How a Zeeman field on C4 polarizes the rest of BH₂CHCHCHCHCHCH₂

C₆H₉B is the planar all-trans zigzag BH₂–CH–CH–CH–CH–CH–CH₂, numbered 1 to 7 in that order. Its chain bonds lie in the yz plane at ±30° to +y, with the even atoms towards +z, and all its angles are 120°. It has B1–C2 = 1.54, C2–C3 = 1.37, C3–C4 = 1.45, C4–C5 = 1.37, C5–C6 = 1.45, C6–C7 = 1.35, B–H = 1.19 and C–H = 1.09 Å. Ĥ is the Coulomb Hamiltonian of 6 π electrons (44 more are frozen) in 7 orbitals: π₁² π₂² π₃² of Hartree–Fock (RHF) in cc-pVDZ, and the 4 virtual π combinations closest to the STO-3G space. Its rounded integrals define a finite-basis problem, not the continuum one. Energies are in Eh, with totals counted from E(RHF) = −257.085 Eh. The Fock levels are π₁ −0.472, π₂ −0.399 (24% each on C3 and C6), π₃ −0.297 (23% on C2), π₄ 0.126 (26% on B1), π₅ 0.243 (33% on B1), π₆ 0.349 (24% on C6) and π₇ 0.414 (23% on C3). Percentages are uncertified weights of orbitals on atoms and, below, of vectors in excitations i → a of the RHF determinant (only the largest are listed).

ψ is the lowest of 490 ¹A′ states (in Cs), with energy E₀. Let O_b be the π spin S_z on atom b, in Löwdin-orthogonalized projections of the valence STO-3G functions. Adding −εO_a to Ĥ, where a is C4, changes ⟨O_b⟩ by εR_b to first order. Bound R_b, first when b is B1. Bounds are rounded outwards. Widths are taken from the printed bounds; other table entries, intermediate steps and diagnostics use unrounded values.

As an exception, the self-response's ratio to the uncoupled one comes from the printed numbers. Its range is rounded outwards.

R_b = 2⟨f|K⁻¹|g⟩, where K = Ĥ − E₀, and f and g are O_aψ and O_bψ, both triplets. An untimed diagonalization, then verified, supplies ψ and the gap in K ⪰ Δ for each symmetry in which f has a part:
symmetry | states | lowest state | Δ | f consists of | ‖f‖ | ‖g‖ | ⟨f, g⟩
³A′ | 588 | 72% π₃ → π₄ | 0.141 | 19% π₁ → π₇ and 15% π₁ → π₅ | 0.4052 | 0.191 | 0.0019

For any x and y, with residuals r = f − Kx and s = g − Ky, J = ⟨f, y⟩ + ⟨x, s⟩ is off by ⟨r|K⁻¹|s⟩. As ‖2K⁻¹ − 1/Δ‖ ≤ 1/Δ, R_b lies in 2J + (⟨r, s⟩ ± ‖r‖‖s‖)/Δ (Barnsley–Robinson). With x = y = 0 this is (0.001938 ± 0.4052×0.1910)/0.141 ≈ [−0.54, 0.57]. Taking x = f/ω, with f's mean excitation energy ω = 0.265, and y likewise, gives 0.0272 + (0.002600 ± 0.2017×0.05335)/0.141 ≈ [−0.04, 0.13]. Later rows make J stationary in larger spaces: the span of O_cψ over all atoms c, or excitations of the determinant. Widths are relative to the uncertified R_b = 0.0699.
x and y | dimension | ms | 2J | centre shift | ± | R_b | relative width | R_a
x = y = 0 | 0 | 4 | 0 | 0.014 | 0.549 | [−0.54, 0.57] | 1590% | [0.00, 2.33]
x ∝ f, y ∝ g | 1 | 5 | 0.027 | 0.018 | 0.076 | [−0.04, 0.13] | 243% | [1.23, 1.82]
span of all O_cψ | 6 | 5 | 0.0704 | −0.001 | 0.0118 | [0.057, 0.082] | 36% | [1.483, 1.583]
singles | 12 | 10 | 0.044 | 0.06 | 0.431 | [−0.33, 0.54] | 1240% | [1.07, 3.27]
up to doubles | 96 | 9 | 0.041 | 0.067 | 0.405 | [−0.30, 0.52] | 1170% | [1.14, 3.26]
up to triples | 312 | 10 | 0.0691 | 0.0048 | 0.0354 | [0.038, 0.110] | 103% | [1.48, 1.68]
up to quadruples | 510 | 20 | 0.0688 | 0.0062 | 0.0235 | [0.051, 0.099] | 69% | [1.49, 1.63]
up to quintuples | 582 | 22 | 0.069871 | −0.00002 | 0.000058 | [0.06979, 0.06991] | 0.17% | [1.506116, 1.506194]

The 6 vectors made from the correlated ψ give an interval 33 times narrower than the 96 excitations of the determinant.

For all atoms, beside the uncertified sum over uncoupled RHF orbitals:
b | bonds from C4 | ⟨f, g⟩ | uncoupled | x ∝ f, y ∝ g | span of all O_cψ | up to quintuples | first of all the trial spaces to fix the sign
C4 | 0 | 0.1642 | 0.377 | [1.23, 1.82] | [1.483, 1.583] | [1.506116, 1.506194] | x ∝ f, y ∝ g
C3 | 1 | −0.0266 | −0.030 | [−0.57, 0.00] | [−0.33, −0.21] | [−0.263636, −0.263544] | span of all O_cψ
C5 | 1 | −0.1355 | −0.294 | [−1.65, −1.03] | [−1.45, −1.34] | [−1.374906, −1.374838] | x ∝ f, y ∝ g
C2 | 2 | 0.0110 | 0.009 | [0.00, 0.51] | [0.263, 0.357] | [0.30831, 0.30853] | span of all O_cψ
C6 | 2 | 0.0108 | 0.007 | [−0.02, 0.50] | [0.246, 0.311] | [0.279910, 0.279943] | span of all O_cψ
B1 | 3 | 0.0019 | −0.0002 | [−0.04, 0.13] | [0.057, 0.082] | [0.06979, 0.06991] | span of all O_cψ
C7 | 3 | −0.0258 | −0.068 | [−0.65, −0.31] | [−0.559, −0.495] | [−0.525909, −0.525872] | x ∝ f, y ∝ g

Alternation of the sign with the number of bonds provably fails at B1. By the best bounds on R_a, the self-response is 3.99 to 4.00 times the uncoupled one.